²⁶Na in Elliott's model with spin–orbit coupling: Casimir bounds

²⁶Na is modelled as three protons and seven neutrons in the sd shell, a finite basis of six oscillator orbitals, outside ¹⁶O. In MeV,
H = −0.05 Q·Q − 2 Σl·s,
where Q = Σ √(16π/5) r²Y₂ is Elliott's quadrupole operator within the shell (oscillator length 1), and Σl·s is the spin–orbit coupling. Bound the ground-state energy E.

Bounds are rounded outwards (lower ones down, upper ones up). Gaps come from the printed numbers.

E is at least the sum of the terms' separate minima, which group theory bounds. Q·Q = 4C − 3L(L + 1) ≤ 4C, with the SU(3) Casimir C = λ² + μ² + λμ + 3λ + 3μ. The orbital symmetry is a Young diagram of 10 boxes, with at most four columns (for the four spin–isospin states), the first two holding at least 7. Its greatest C comes from giving its rows to orbitals (n_z, n_x, n_y) in an extreme order, with λ = Σ(n_z − n_x) and μ = Σ(n_x − n_y). For [4 3 2 1],
4·(2,0,0) + 3·(1,1,0) + 2·(1,0,1) + (0,2,0) = (13, 5, 2), so (λ, μ) = (8, 3) and C = 130.
Another order gives 4·(2,0,0) + 3·(1,1,0) + 2·(0,2,0) + (1,0,1) = (12, 7, 1), so (λ, μ) = (5, 6) and C = 124.
The best eight of the 13 diagrams are:
diagram | quanta | (λ, μ) | C | −0.2 C
[4 3 2 1] | (13, 5, 2) | (8, 3) | 130 | −26
[4 3 1 1 1] | 4·(2,0,0) + 3·(1,1,0) + (1,0,1) + (0,2,0) + (0,1,1) = (12, 6, 2) | (6, 4) | 106 | −21.2
[4 2 2 2] | 4·(2,0,0) + 2·(1,1,0) + 2·(1,0,1) + 2·(0,2,0) = (12, 6, 2) | (6, 4) | 106 | −21.2
[3 3 3 1] | 3·(2,0,0) + 3·(1,1,0) + 3·(0,2,0) + (1,0,1) = (10, 9, 1) | (1, 8) | 100 | −20
[4 2 2 1 1] | 4·(2,0,0) + 2·(1,1,0) + 2·(1,0,1) + (0,2,0) + (0,1,1) = (12, 5, 3) | (7, 2) | 94 | −18.8
[3 3 2 2] | 3·(2,0,0) + 3·(1,1,0) + 2·(1,0,1) + 2·(0,2,0) = (11, 7, 2) | (4, 5) | 88 | −17.6
[3 3 2 1 1] | 3·(2,0,0) + 3·(1,1,0) + 2·(0,2,0) + (1,0,1) + (0,1,1) = (10, 8, 2) | (2, 6) | 76 | −15.2
[4 2 1 1 1 1] | 4·(2,0,0) + 2·(1,1,0) + (1,0,1) + (0,2,0) + (0,1,1) + (0,0,2) = (11, 5, 4) | (6, 1) | 64 | −12.8

Next, l·s is 1 in d5/2, 0 in s1/2 and −3/2 in d3/2. Filling in that order with protons and with neutrons, Σl·s ≤ [3·1] + [6·1 + 1·0] = 9. Together, E ≥ −26 − 2·9 = −44 MeV.

The density-matrix conditions DQG (⟨O†O⟩ ≥ 0 for O quadratic in the nucleon operators) and T1, T2 (⟨O†O + OO†⟩ ≥ 0 for cubic O), averaged over isospin with ⟨T²⟩ ≥ 6, treat the terms together. The caps Q·Q ≤ 520 and Σl·s ≤ 9 can be added to them. Gaps to the best upper bound are shares of the quadrupole energy's cap, 26 MeV, and the relaxations' means are uncertified.
method | bound | gap | ⟨Q·Q⟩ | ⟨Σl·s⟩ | time
separate minima | ≥ −44.00 | 49% | – | – | –
DQG | ≥ −44.75 | 52% | 766.82 | 3.20 | 80 ms
DQG, caps | ≥ −39.09 | 30% | 520.00 | 6.54 | 90 ms
DQG, T1, T2 | ≥ −35.92 | 18% | 514.43 | 5.09 | 1 s
DQG, T1, T2, caps | ≥ −35.92 | 18% | 514.43 | 5.09 | 0.8 s
Hartree–Fock | ≤ −28.50 | – | 374.69 | 4.89 | 0.1 s
diagonalization | ≤ −31.18 | – | 433.36 | 4.76 | 2 s

The DQG optimum exceeds Q·Q's cap by 246.82. Adding one cap alone raises its bound to −39.09 for Q·Q, and the other changes nothing to these digits. With T1 and T2, the caps add nothing to these digits. In the best trial state, the terms fall short of their caps by 0.05·(520 − 433.36) ≈ 4.33 MeV (Q·Q) and 2·(9 − 4.76) ≈ 8.48 MeV (Σl·s). In all, −35.92 ≤ E ≤ −31.18 MeV, with the lower bound from the row for DQG, T1 and T2, whose own certificate isn't printed. Since no other term can pass its cap, the ground state has ⟨Q·Q⟩ ≥ (31.18 − 2·9)/0.05 ≥ 263.